Bounds on the spin states of a dimer of σ-, π- and δ-bonded ions with five electrons

The cluster has eight orbitals and five electrons, with model parameters in eV:
- ion A: orbitals σ, π, π′ and δ at ε = 0, with σ raised by 1; U = 2, J = 0.3
- ion B: orbitals σ, π, π′ and δ at ε = −1, with σ raised by 1; U = 2, J = 0.3
Each atom has Σ εᵢnᵢ + U Σ nᵢ↑nᵢ↓, plus Kanamori's (U − 5J/2)nᵢnⱼ − 2J Sᵢ·Sⱼ + J(c†ᵢ↑c†ᵢ↓cⱼ↓cⱼ↑ + h.c.) for each pair of its orbitals. The hopping −t Σσ (c†ᵢσ cⱼσ + h.c.) has t = 2.8 for A(σ)–B(σ); t = 1.4 for A(π)–B(π) and A(π′)–B(π′); t = 0.35 for A(δ)–B(δ).

E(S) is this finite model's lowest energy with total spin S, measured from 1.4 eV, the rounded minimum without hopping. Which spin is lowest, and how much of the Hilbert space does a proof need?

Bounds are rounded outwards (lower ones down, upper ones up, after a tiny safety margin that can shift even round values). Unless stated otherwise, differences and percentages come from the printed numbers.

Write n(s) for an atom with n electrons and spin s. The atomic multiplets used below are
- A: 1(1/2) at 0; 2(1) at 1.1 and 2.1; 2(0) at 2.7; 3(3/2) at 3.3 and 4.3; 3(1/2) at 5.2 and 6.6
- B: 2(1) at −0.9 and 0.1; 3(3/2) at 0.3 and 1.3; 3(1/2) at 2.2 and 3.6; 4(2) at 3.6; 4(1) at 6.144

Sort the states of spin S into classes by the multiplet on each atom. If a state's parts have lengths xₖ, then ⟨H⟩ ≥ Σ fₖxₖ² − 2Σ τₖₗxₖxₗ, where fₖ is class k's atomic energy and τₖₗ, for l < k, is the norm of the hopping between two classes. So this comparison matrix's lowest eigenvalue bounds E(S) from below. H also conserves the parity of the electron count in each of {A(σ), B(σ)}, {A(π), B(π)}, {A(π′), B(π′)} and {A(δ), B(δ)}, so each parity sector can have its own matrix, and E(S) is at least the least of their bounds. Numerically a lowest state lies in (even, even, odd, even) for S = 1/2, (even, odd, odd, odd) for S = 3/2 and (odd, odd, odd, even) for S = 5/2. There the matrix has 62 classes for S = 1/2, 28 classes for S = 3/2 and six classes for S = 5/2, of which the table lists the main ones.

class | A B | f | τ to earlier rows, S = 1/2 | τ to earlier rows, S = 3/2 | τ to earlier rows, S = 5/2 | x² at the bound, S = 1/2 | true weight
1 | 2(1) 3(3/2) | 1.1 + 1.3 − 1.4 = 1 | no such state | no such state | – | – | –
2 | 2(1) 3(3/2) | 2.1 + 0.3 − 1.4 = 1 | no such state | no such state | – | – | –
3 | 2(1) 3(3/2) | 2 | – | – | no such state | 0.056 | 0.131
4 | 3(3/2) 2(1) | 3.3 + 0.1 − 1.4 = 2 | no such state | no such state | 1.98 to 1 | – | –
5 | 3(3/2) 2(1) | 4.3 − 0.9 − 1.4 = 2 | no such state | no such state | 2.80 to 1, 1.98 to 2 | – | –
6 | 1(1/2) 4(2) | 2.2 | no such state | no such state | 1.98 to 1, 2.80 to 2 | – | –
7 | 2(0) 3(3/2) | 2.6 | no such state | – | no such state | – | –
8 | 2(1) 3(1/2) | 2.9 | – | – | no such state | 0.102 | 0.091
9 | 3(3/2) 2(1) | 3 | 0.467 to 3, 1.87 to 8 | 1.44 to 3, 1.48 to 8 | no such state | 0.039 | 0.078
10 | 2(1) 3(1/2) | 3.3 | 3.15 to 9 | 2.49 to 9 | no such state | 0.040 | 0.056
11 | 2(0) 3(1/2) | 3.5 | – | no such state | no such state | 0.073 | 0.055
12 | 3(1/2) 2(1) | 3.9 | 1.87 to 3, 0.700 to 8, 1.11 to 10, 1.75 to 11 | 1.48 to 3, 2.01 to 7, 1.18 to 8, 2.23 to 10 | no such state | 0.075 | 0.063
13 | 3(1/2) 2(1) | 4.3 | 3.15 to 3, 1.11 to 8, 0.0184 to 10, 1.93 to 11 | 2.49 to 3, 1.93 to 7, 2.23 to 8, 0.0569 to 10 | no such state | 0.038 | 0.057
14 | 1(1/2) 4(1) | 4.744 | 3.20 to 3, 1.13 to 8, 0.691 to 10, 1.96 to 11 | 2.53 to 3, 1.96 to 7, 2.26 to 8, 2.13 to 10 | no such state | 0.039 | 0.059
the rest | … | … | … | … | … | 0.538 | 0.410

With their entries unrounded, the whole matrices' lowest eigenvalues are at least −8.076, −6.125 and −3.786. Next, keep all states below a cut in f. Alone they give an upper bound. Keeping their coupling to the rest, whose own block is replaced by floors from its comparison matrix, gives a lower bound. For S = 1/2 the cuts keep 18, 338, 821 and 987 of 1008 states. The last row is a verified diagonalization, and the others took 6.7 s in all.

method | E(1/2) | E(3/2) | E(5/2)
classes by charge alone | ≥ −8.417 | ≥ −7.757 | ≥ −4.822
classes by multiplet | ≥ −9.187 | ≥ −8.006 | ≥ −3.786
classes by multiplet and parity | ≥ −8.377 | ≥ −7.423 | ≥ −3.786
cut at 1 eV | [−8.377, 0.001] | [−7.423, 0.001] | [−3.786, 0.001]
cut at 3 eV | [−8.377, −3.096] | [−7.291, −3.173] | [−3.786, −3.484]
cut at 6 eV | [−5.658, −4.356] | [−4.877, −4.151] | [−3.786, −3.785]
cut at 10 eV | [−5.344, −5.295] | [−4.862, −4.841] | [−3.786, −3.785]
all states | [−5.3436, −5.3435] | [−4.8619, −4.8618] | [−3.7857, −3.7856]

For S = 1/2 the multiplet bound in the sector shown misses the last row's upper end by 2.7325 eV, or 51% of |E(1/2)|, which measures the gain from hopping. Making the true state's couplings between classes all negative accounts for 17% of the unrounded slack; that part is interference around loops of classes. Finer classes needn't help: for S = 1/2 and 3/2, splitting the charge classes by multiplet lowers the bound. The ground state is a doublet, and the quartet is 481.6 to 481.8 meV higher. Given its upper bound, the rows down to the cut at 6 eV already exclude the other spins shown. Successive intervals from S = 1/2 are in the ratio 1 : 2.23, where a Heisenberg coupling gives 1 : 5/3 and pure double exchange gives equal ones.

With every hopping scaled, the bound by multiplet and parity and a numerical eigenvector give these brackets.

factor | E(1/2) | E(3/2) | E(5/2) | width/|E(1/2)|
0.25 | [−0.360, −0.290] | [−0.263, −0.197] | [−0.11033, −0.11032] | 24%
0.5 | [−2.733, −1.176] | [−2.514, −1.160] | [−1.10611, −1.10610] | 132%
1.5 | [−14.170, −10.089] | [−12.437, −9.109] | [−6.52655, −6.52654] | 40%
2 | [−20.323, −14.897] | [−17.486, −13.403] | [−9.29112, −9.29111] | 36%